Choosing moments to bound the energy of a C₁₁H₁₁ radical with one heptagon in the Hubbard model

The molecule is C₁₁H₁₁, with the SMILES [CH2]C(=C)C=C1C=CC=CC=C1. Its 11 carbons, numbered in that order, have one π orbital each, and the 11 bonds are 1–2–3, 4–5–…–11, 2–4 and 5–11. The Hamiltonian is H = −t Σ hᵢⱼ + U Σ nᵢ↑nᵢ↓, where hᵢⱼ = Σσ (c†ᵢσ cⱼσ + h.c.) hops along a bond. Here t = 1 and U = 3, so energies are in units of t.

E₀ is the lowest energy of this finite lattice model with 11 π electrons. Which of 11 families of constraints raise a lower bound on it most cheaply?

Bounds are rounded outwards (lower ones down, upper ones up), and in the table of candidates, shares between 1.5% and 2% are rounded down. Unless stated otherwise, gaps and percentages come from the printed numbers.

The Hückel levels are −2.1649, −1.7617, −1.2996, −1.2470, −0.1737, 0, 0.4450, 0.6855, 1.6102, 1.8019 and 2.1042, so 11 free electrons leave an open shell, with one in the orbital at 0, at a total of −13.29. With the interaction, the best determinant found gives E₀ ≤ −6.111, and a Lanczos vector of spin 1/2 over 213,444 determinants gives E₀ ≤ −7.248. Their difference, 1.137, serves as the correlation energy.

A ground state chosen with total Sᶻ = ½ makes the matrix ⟨A†B⟩ positive semidefinite for A, B in any list of operators, and has ⟨A†(Σnᵢ − 11)⟩ = ⟨A†(Sᶻ − ½)⟩ = 0, so the least ⟨H⟩ under these conditions is a lower bound. The first list has 1, cᵢσ, nᵢ, nᵢ↑nᵢ↓, cᵢ↑cᵢ↓, the spins Sᵢ and their adjoints. Averaging over the four permutations of the atoms that preserve H leaves 373 unknown moments, and the bound is −13.178. No state has the optimal moments found. They make atom 2 empty, single and double with probabilities p₀ = 0.000, p₁ = 1.000 and p₂ = 0.000, for which Cauchy–Schwarz limits √(⟨h₁₂⟩² + ⟨h₂₃⟩² + ⟨h₂₄⟩²) to √(8p₁)(√p₀ + √p₂) = 0.00, yet they have √(1.268² + 1.268² + 0.866²) = 1.99.

At atom 2 the equations of motion are
  [c₂↑, H] = −c₁↑ − c₃↑ − c₄↑ + 3n₂↓c₂↑,
  [n₂↓c₂↑, H] = 3n₂↓c₂↑ − (n₂↓c₁↑ − S⁻₂c₁↓ + c†₁↓c₂↑c₂↓) − (n₂↓c₃↑ − S⁻₂c₃↓ + c†₃↓c₂↑c₂↓) − (n₂↓c₄↑ − S⁻₂c₄↓ + c†₄↓c₂↑c₂↓).
They suggest some of these 11 candidates, each taken together with adjoints, spin-rotated images and i ↔ j:
- Hubbard operators: nᵢ↓cᵢ↑ on the 11 atoms
- spin-flip hops: c†ᵢ↑cⱼ↓ on the 11 bonds
- singlet pairs: cᵢ↑cⱼ↓ − cᵢ↓cⱼ↑ on the 11 bonds
- spin-dressed electrons: Sᶻᵢcⱼ↑ + S⁻ᵢcⱼ↓ on the 11 bonds
- pair-dressed holes: c†ⱼ↓cᵢ↑cᵢ↓ on the 11 bonds
- assisted hops: Σσ (nᵢ,−σ − ½)c†ᵢσ cⱼσ on the 11 bonds
- spin-dressed Hubbard operators: Sᶻᵢ(nⱼ↓ − ½)cⱼ↑ + S⁻ᵢ(nⱼ↑ − ½)cⱼ↓ on the 11 bonds
- distant spin dressings: Sᶻᵢcₖ↑ + S⁻ᵢcₖ↓ on the 13 pairs i, k two bonds apart
- distant hops: c†ᵢσ cₖσ′ on the 13 pairs i, k two bonds apart
- two-site density matrices: ρ ⪰ 0 on the 11 bonds
- three-site density matrices: ρ ⪰ 0 on the 13 connected triples

Each round tries every candidate left. The table gives the share of the remaining gap that it closes, and in brackets the moments that it adds. Of those that close at least 2% and a third of the round's largest share, the best per added moment is kept. A row ends when its family is kept, and too large means over 3500 moments. Nothing tried in round 6 reaches 2%, so we stop there. Figures for sets whose bounds aren't printed use unrounded values.

candidate | round 1 | round 2 | round 3 | round 4 | round 5 | round 6
Hubbard operators | 84% (160) | 74% (120)
spin-flip hops | 1.8% (399) | 20% (373) | 1% (373) | 9% (345) | 0.5% (305) | too large
singlet pairs | 52% (87) | 33% (74) | 0% (74) | 0% (74) | 0% (74) | 0% (74)
spin-dressed electrons | 0% (428) | 41% (388) | 55% (564)
pair-dressed holes | 48% (380) | 20% (354) | 7% (530) | 4% (850) | 4% (1170) | too large
assisted hops | 45% (530) | 26% (490) | 0% (482) | <0.1% (482) | <0.1% (454) | too large
spin-dressed Hubbard operators | 0.1% (464) | 10% (424) | 19% (564) | 21% (822) | 23% (1160)
distant spin dressings | 0% (517) | 15% (517) | 33% (667) | 43% (1112)
distant hops | 3% (799) | 11% (799) | 1% (771) | 12% (707) | 0.1% (617) | too large
two-site density matrices | 38% (40)
three-site density matrices | 70% (1266) | 51% (1226) | 19% (1182) | 23% (1002) | 5% (904) | too large

round | added | moments | largest block | seconds for the kept set | E₀ ≥ | gap/correlation energy
1 | two-site density matrices | 413 | 20 | 0.3 | −10.944 | 325%
2 | Hubbard operators | 533 | 20 | 0.4 | −8.202 | 84%
3 | spin-dressed electrons | 1097 | 27 | 1.3 | −7.678 | 38%
4 | distant spin dressings | 2209 | 41 | 7.1 | −7.493 | 22%
5 | spin-dressed Hubbard operators | 3369 | 54 | 20 | −7.436 | 17%

The spin-dressed electrons work together with the two-site density matrices: they raise the bound by under 0.001 in round 1, but by 1.517 in round 2. Once the Hubbard operators are in, the gain from three-site density matrices falls from 1.903 to 0.178. Leaving one family out of the final set multiplies its gap by 1.03 (two-site density matrices), 9.1 (Hubbard operators), 1.88 (spin-dressed electrons), 1.81 (distant spin dressings) and 1.30 (spin-dressed Hubbard operators).

Here are some uncertified moments of the optima found, beside the symmetry-averaged trial state's. Some spin correlations are left out.

moment | round 1 | round 2 | round 5 | trial state
⟨n₁⟩ | 1.001 | 1.001 | 1.003 | 1.006
⟨n₂⟩ | 0.997 | 1.001 | 1.004 | 1.006
⟨n₄⟩ | 1.022 | 1.004 | 1.018 | 1.033
⟨n₅⟩ | 0.996 | 0.997 | 1.006 | 1.012
⟨n₆⟩ | 0.993 | 1.000 | 0.993 | 0.982
⟨n₁↑n₁↓⟩ | 0.055 | 0.057 | 0.075 | 0.080
⟨n₂↑n₂↓⟩ | 0.057 | 0.152 | 0.155 | 0.156
⟨n₄↑n₄↓⟩ | 0.067 | 0.093 | 0.134 | 0.149
⟨n₅↑n₅↓⟩ | 0.061 | 0.135 | 0.153 | 0.159
⟨n₆↑n₆↓⟩ | 0.062 | 0.103 | 0.121 | 0.122
⟨h₁₂⟩ | 1.107 | 1.088 | 1.049 | 1.083
⟨h₂₄⟩ | 1.174 | 0.932 | 0.871 | 0.766
⟨h₄₅⟩ | 1.218 | 1.024 | 1.162 | 1.284
⟨h₅₆⟩ | 1.027 | 0.954 | 0.849 | 0.744
⟨h₆₇⟩ | 1.291 | 1.152 | 1.246 | 1.373
⟨S₁·S₂⟩ | – | – | −0.282 | −0.297
⟨S₂·S₄⟩ | – | – | −0.177 | −0.128
⟨S₄·S₅⟩ | – | – | −0.311 | −0.356
⟨S₅·S₆⟩ | – | – | −0.171 | −0.112

The mean occupations per one-electron orbital, each rounded on its own, are:

level | round 1 | round 2 | round 5 | trial state
−2.1649 | 1.997 | 1.951 | 1.909 | 1.905
−1.7617 | 1.998 | 1.918 | 1.887 | 1.879
−1.2996 | 1.980 | 1.868 | 1.852 | 1.831
−1.2470 | 1.993 | 1.864 | 1.849 | 1.839
−0.1737 | 1.859 | 1.231 | 1.441 | 1.607
0.0000 | 0.809 | 1.000 | 0.999 | 1.000
0.4450 | 0.293 | 0.563 | 0.431 | 0.262
0.6855 | 0.017 | 0.367 | 0.318 | 0.328
1.6102 | 0.039 | 0.101 | 0.122 | 0.138
1.8019 | 0.002 | 0.081 | 0.102 | 0.113
2.1042 | 0.013 | 0.057 | 0.091 | 0.098

With the multipliers checked in interval arithmetic, the families kept give −7.436 ≤ E₀ ≤ −7.248. For other values of U, here is the bracket with the first list and Hubbard operators, and the share of it that one more family closes.

U | 1 | 2 | 4 | 8 | 16
E₀ ≤ | −10.853 | −8.838 | −6.038 | −3.450 | −1.798
E₀ ≥ | −11.094 | −9.483 | −7.169 | −4.587 | −2.548
spin-flip hops | 0% | 0% | 0% | 0% | 0%
singlet pairs | 0% | 0% | 0% | 0% | 0%
spin-dressed electrons | 57% | 56% | 54% | 57% | 61%
pair-dressed holes | 10% | 6% | 5% | 4% | 2%
assisted hops | 0% | 0% | 0% | 0% | 0%
spin-dressed Hubbard operators | 9% | 13% | 23% | 48% | 62%
distant spin dressings | 53% | 40% | 28% | 17% | 8%
distant hops | 0% | 0% | 0% | 0% | 0%
two-site density matrices | 1% | 0.2% | 0.1% | 0.1% | 0.1%
three-site density matrices | 22% | 18% | 21% | 32% | 43%